Young-diagram inequalities for the SU(3) bond-alternating chain

For each n ∈ ℤ, the sites aₙ and bₙ have three states (colours), P swaps two sites, and

H = Σₙ [−2 P(aₙ, bₙ) + P(bₙ, aₙ₊₁)].

Bound the ground-state energy per cell, e, in exact rationals.

Bounds and percentage ranges are rounded outwards (lower ends down, upper ends up). The gap and percentages come from the printed bounds.

Averaged over n, let x = ⟨P(aₙ, bₙ)⟩ and y = ⟨P(bₙ, aₙ₊₁)⟩, so that e = −2x + y. A block here is two groups of sites, with one coupling inside each and one between them. The sum P(A) of all swaps in a group equals Σ(column − row) over the boxes of its Young diagram, which has at most three rows and is written by row lengths. The swaps across are P(A; B) = P(A ∪ B) − P(A) − P(B), and α⊗β → γ gives the diagrams of A, B and A ∪ B. A block's lowest level is a linear inequality on the means, and a linear program combines these.

Single bonds give x ≤ 1 and y ≥ −1, so e ≥ −2 − 1 = −3. Such blocks of three, four, five or six gain nothing in x and y alone.

All two-group blocks of up to six among seven consecutive sites (ordered a₁, b₁, a₂, …), with 9 unknowns, stay at −3.

From above, take products of antisymmetrized blocks. A swap is −1 inside one, and between blocks its mean is the chance of equal colours. Periods of 1, 2, 3 and 4 cells were searched.
- Single sites, repeated every two cells: give colour 1 to a₁, b₁ and colour 2 to a₂, b₂. Then x = 1 and y = 0, so e ≤ −2.
- Pairs: nothing lower was found.
- Up to three sites: nothing lower was found.

Numerically, weighted clusters of 9 sites certify e ≥ −2.536 (2 s), and a matrix-product state of bond dimension 32 certifies e ≤ −2.483 (0.8 s). The gap between the rational bounds −3 and −2 is 1.00, about 47% of the best upper bound's depth below the infinite-temperature energy of −1/3. By the numerical bounds, the rational lower bound's own error is 46 to 52% of that gap.

The matrix-product state has x = 0.886 and y = −0.711 (uncertified). Its excess over −3 is the sum of each inequality's slack times its multiplier:

inequality | slack | multiplier | product
x ≤ 1 | 0.114 | 2 | 0.228
y ≥ −1 | 0.289 | 1 | 0.289

These products, from the rounded means, add up to 0.517.